Grand potential of free fermions on the trilayer square lattice with two types of bond at T = 1

The infinite trilayer square lattice has sites A, B and C in each cell (r₁,r₂). With a bare letter meaning cell 0, the bonds of type 1 are the translates of A–B, B–B(1,0), B–B(0,1) and B–C; those of type 2 are the translates of A–A(1,0), A–A(0,1), C–C(1,0) and C–C(0,1). Spinless fermions hop with the one-particle matrix h, whose elements are −2 on type 1 and −1 on type 2, with site energies −1 on A, C and 1 on B measured from the chemical potential. With Boltzmann's constant 1, bound W = −1/6 − T ln 2 − Ω, where Ω is the grand potential per site.

Bounds are rounded outwards (lower ones down, upper ones up), and the gaps between them come from the printed numbers.

Over h's eigenvalues ε, Ω = ⟨ε⟩/2 − T⟨ln 2cosh(ε/2T)⟩. So W is the mean of g(x) = ln cosh((1/2)√x) over the spectrum of x = h². As a sum of T ln(1 + x/ν²) over Matsubara frequencies ν, g has derivatives of alternating sign. The absolute entries of h map the site weights (1, 2, 1) to (9, 22, 9), at most 11 times as much, so x ≤ 121.

Summing the squares in a row of hᵏ gives the diagonal of h²ᵏ.
At A and C, h²: 2² + 5×1² = 9; h⁴: 9² + 4×6² + 4² + 8×2² + 4×1² = 277; h⁶: 74² + 8×28² + 17² + 4×16² + 4×14² + 4×6² + 4² + 12×3² + 4×2² + 4×1² = 14133; h⁸: 4×378² + 277² + 216² + 4×124² + 8×90² + 4×88² + 4×66² + 4×56² + 48² + 4×44² + 4×30² + 4×24² + 4×16² + 12×12² + 4×6² + 12×4² + 4×1² = 901213.
At B, h²: 6×2² + 1² = 25; h⁴: 25² + 4×8² + 8×6² + 8×4² = 1297; h⁶: 4×118² + 2×74² + 57² + 8×28² + 12×24² + 8×14² + 4×12² + 4×8² + 8×2² = 85513; h⁸: 1297² + 4×704² + 4×416² + 8×378² + 4×360² + 12×96² + 16×90² + 8×64² + 2×48² + 4×32² + 8×30² + 8×24² + 4×16² + 8×12² = 6314017.

For k = 0, 1, …, the moments mₖ = ⟨xᵏ⟩ begin 1, 43/3, 617, 113779/3, 2705481, 627130723/3, 17003519329. The means of (121 − x)xᵏ begin 320/3, 3352/3, 110192/3, 5650816/3, 354958880/3, 24872259496/3.

A Gauss, Radau or Lobatto rule replaces the spectrum by a few weighted nodes with the same moments up to order K, fixing none, one or both ends of x's range as nodes. The others are the roots of a polynomial that is orthogonal under the weight which vanishes at those ends. The rule integrates a Hermite interpolant of g, whose remainder has one sign, so rules with a node at 0 give lower bounds and the others upper bounds.
K = 1: Lobatto gives (320/363) g(0) + (43/363) g(121), so W ≥ 0.569.
   Gauss gives g(43/3), so W ≤ 1.223.
K = 2: Radau gives 0.66703 g(0) + 0.33297 g(1851/43), so W ≥ 0.861.
   Radau gives 0.9651 g(419/40) + 0.03491 g(121) ≈ 0.930 + 0.168, so W ≤ 1.098.
K = 3: Lobatto gives 0.6006 g(0) + 0.3857 g(32.87) + 0.01367 g(121) ≈ 0 + 0.8396 + 0.0657, so W ≥ 0.905.
   Gauss, from the roots of 463x² − 32718x + 183287, gives 0.8596 g(6.135) + 0.1404 g(64.53) ≈ 0.538 + 0.467, so W ≤ 1.005.
K = 4: Radau, from the roots of 183287x² − 17300265x + 259734394, gives 0.4807 g(0) + 0.4384 g(18.73) + 0.08092 g(75.66) ≈ 0 + 0.6505 + 0.2959, so W ≥ 0.946.
   Radau, from the roots of 41711x² − 2498086x + 11804268, gives 0.8223 g(5.172) + 0.17225 g(54.72) + 0.0054151 g(121) ≈ 0.446 + 0.518 + 0.026, so W ≤ 0.990.

Gaps are relative to the last row's midpoint, W ≈ 0.966, and some odd K are skipped.
K | W ≥ | W ≤ | gap/W
5 | 0.954 | 0.975 | 2.2%
6 | 0.9613 | 0.9711 | 1.0%
7 | 0.9628 | 0.9676 | 0.50%
8 | 0.9645 | 0.9669 | 0.25%
10 | 0.96531 | 0.96587 | 0.058%
12 | 0.96549 | 0.96564 | 0.016%
14 | 0.965537 | 0.965574 | 0.0038%
16 | 0.9655498 | 0.9655594 | 0.00099%
18 | 0.9655529 | 0.9655555 | 0.00027%
20 | 0.96555373 | 0.96555441 | 7.0×10⁻⁵%
These rules and 20 exact moments took 0.3 s. The high-temperature series begins 43/24 − 617/192 + 113779/8640 − 5110353/71680 ≈ −59.55, with growing terms. Over a range of T, K = 8 gives:
T | W ≥ | W ≤
4 | 0.407412 | 0.407413
2 | 0.679494 | 0.679515
1 | 0.9645 | 0.9669
1/2 | 1.177 | 1.203
1/4 | 1.296 | 1.361

Now reverse the hopping's sign on the A–B and C–C(1,0) bonds.
At A, h²: 2² + 5×1² = 9; h⁴: 9² + 4×6² + 4² + 8×2² + 4×1² = 277; h⁶: 74² + 8×28² + 17² + 2×16² + 4×14² + 2×8² + 4×6² + 4² + 12×3² + 4×2² + 4×1² = 13749.
At B, h²: 6×2² + 1² = 25; h⁴: 25² + 4×8² + 6×6² + 8×4² + 2×2² = 1233; h⁶: 2×118² + 2×110² + 74² + 58² + 57² + 4×28² + 12×24² + 6×14² + 8×12² + 4×8² + 4×6² + 6×2² = 76937.
At C, h²: 2² + 5×1² = 9; h⁴: 9² + 2×6² + 4² + 10×2² + 4×1² = 213; h⁶: 58² + 2×28² + 17² + 2×16² + 2×14² + 6×12² + 2×8² + 8×6² + 4² + 12×3² + 2×2² + 4×1² = 7541.
The moments become 1, 43/3, 1723/3, 98227/3, 6613723/3, 488692643/3, …, first differing at m₂. With the same K for both models, it takes K = 6 to prove that this lowers Ω, by W ≥ 0.9758 against the old bound, W ≤ 0.9711.